A two-dimensional donor in a disc with a magnetic field: hypervirial bounds

In effective atomic units, H = ½(−i∇ + A)² − 1/r acts in the 2D continuum region r < 4, with ψ = 0 at r = 4. The vector potential A_φ = 0.125r describes a uniform field B = 0.25. States go as e^(imφ). Use moments of the density to locate E, the second level with m = −2, and its force on the wall at r = R = 4, meaning −∂E/∂R at fixed potential. Levels are counted within that sector.

Bounds, including intermediate ones, are rounded outwards (lower ones down, upper ones up). Gaps come from the printed numbers.

Here ½(m/r + A_φ)² = 2/r² − 0.25 + 0.0078125r². With r = 4x and e = 32E, u = √r × (radial function) obeys −u″ + Qu = eu, where Q = (15/4)/x² − 8/x − 8 + 4x². Let ∫u² dx = 1 and w = u′(1)². For g(0) = 0, the commutator with g∂ + ∂g gives ⟨Dg⟩ = g(1)w, where Dg = ½g‴ + 2(e − Q)g′ − Q′g. So
  g = x: w = 2e + 8⟨1/x⟩ + 16 − 16⟨x²⟩
  g = x²: w = 4e⟨x⟩ − (15/2)⟨1/x⟩ + 24 + 32⟨x⟩ − 24⟨x³⟩
  g = x³: w = 6e⟨x²⟩ − 12 + 40⟨x⟩ + 48⟨x²⟩ − 32⟨x⁴⟩
  g = x⁴: w = 8e⟨x³⟩ − (21/2)⟨x⟩ + 56⟨x²⟩ + 64⟨x³⟩ − 40⟨x⁵⟩
  g = x⁵: w = 10e⟨x⁴⟩ + 72⟨x³⟩ + 80⟨x⁴⟩ − 48⟨x⁶⟩
  g = x⁶: w = 12e⟨x⁵⟩ + (45/2)⟨x³⟩ + 88⟨x⁴⟩ + 96⟨x⁵⟩ − 56⟨x⁷⟩
  g = x⁷: w = 14e⟨x⁶⟩ + 60⟨x⁴⟩ + 104⟨x⁵⟩ + 112⟨x⁶⟩ − 64⟨x⁸⟩
  g = x⁸: w = 16e⟨x⁷⟩ + (231/2)⟨x⁵⟩ + 120⟨x⁶⟩ + 128⟨x⁷⟩ − 72⟨x⁹⟩
If Dg > 0 inside and g(1) ≤ 0, the two sides have opposite signs, so no level has that e. Dg is linear in e, so checking two energies excludes all between. The windows below are placed knowing the levels, from local-energy bounds.

g = x − 5x² + 108x³ − 1136x⁴ + 3822x⁵ − 5618x⁶ + 3798x⁷ − 970x⁸ has g(1) = 0 and
  x·Dg = e(2x − 20x² + 648x³ − 9088x⁴ + 38220x⁵ − 67416x⁶ + 53172x⁷ − 15520x⁸) + 91/2 − 1400x + 16088x² − 58448x³ + 76195x⁴ + 35800x⁵ − 210931x⁶ + 125520x⁷ + 190448x⁸ − 243072x⁹ + 69840x¹⁰.
At e = 16 that is 91/2 − 1368x + 15768x² − 48080x³ − 69213x⁴ + 647320x⁵ − 1289587x⁶ + 976272x⁷ − 57872x⁸ − 243072x⁹ + 69840x¹⁰, which stays above 2.5 on 0 < x < 1, coming closest near x = 0.74.
At e = 24 that is 91/2 − 1352x + 15608x² − 42896x³ − 141917x⁴ + 953080x⁵ − 1828915x⁶ + 1401648x⁷ − 182032x⁸ − 243072x⁹ + 69840x¹⁰, which stays above 2.7 on 0 < x < 1, coming closest near x = 0.35.
This excludes 16 ≤ e ≤ 24.

g = 2x − 35x² + 321x³ − 1637x⁴ + 4639x⁵ − 7485x⁶ + 6852x⁷ − 3318x⁸ + 661x⁹ has g(1) = 0 and
  x·Dg = e(4x − 140x² + 1926x³ − 13096x⁴ + 46390x⁵ − 89820x⁶ + 95928x⁷ − 53088x⁸ + 11898x⁹) + 557/2 − 4660x + (57817/2)x² − 76296x³ + (123335/2)x⁴ + 113288x⁵ − 323701x⁶ + 273504x⁷ + 84352x⁸ − 343344x⁹ + 238896x¹⁰ − 52880x¹¹.
At e = 28 that is 557/2 − 4548x + (49977/2)x² − 22368x³ − (610041/2)x⁴ + 1412208x⁵ − 2838661x⁶ + 2959488x⁷ − 1402112x⁸ − 10200x⁹ + 238896x¹⁰ − 52880x¹¹, which stays above 0.22 on 0 < x < 1, coming closest near x = 0.45.
At e = 34 that is 557/2 − 4524x + (48297/2)x² − 10812x³ − (767193/2)x⁴ + 1690548x⁵ − 3377581x⁶ + 3535056x⁷ − 1720640x⁸ + 61188x⁹ + 238896x¹⁰ − 52880x¹¹, which stays above 0.31 on 0 < x < 1, coming closest near x = 0.40.
This excludes 28 ≤ e ≤ 34.

Local-energy bounds show that the second level is the only one between e = 34 and 77, with the next Δ ≈ 61.8 higher. For each degree of g, linear programs extend chains of excluded windows inwards from those two values until the steps become small, each aimed part of the way to the known level and checked exactly. On what is left, any g with g(1) = 1 puts w between the extremes of Dg.
degree | new windows | e ≥ | e ≤ | gap/Δ | w ≥ | w ≤ | seconds
4 | 0 | 34 | 77 | 0.70 | – | – | 0.05
6 | 0 | 34 | 77 | 0.70 | – | – | 0.07
8 | 0 | 34 | 77 | 0.70 | – | – | 0.1
10 | 5 | 42 | 77 | 0.57 | – | – | 0.2
12 | 15 | 45.5 | 48.3 | 0.045 | 119.2 | 124.8 | 0.6
14 | 14 | 46.48 | 46.80 | 0.0052 | 121.23 | 121.88 | 0.8
16 | 15 | 46.592 | 46.619 | 4.4e-4 | 121.459 | 121.511 | 1
The best of these give 1.45600 ≤ E ≤ 1.45685, and the force w/(2R³) = w/128 lies between 0.94889 and 0.94931.

The eigenfunction has e ≈ 46.6, ⟨1/x⟩ ≈ 2.253, ⟨x⟩ ≈ 0.5522 and ⟨x²⟩ ≈ 0.3595 (uncertified), so the first relation reads w ≈ 93.2 + 18.0 + 16.0 − 5.8 ≈ 121.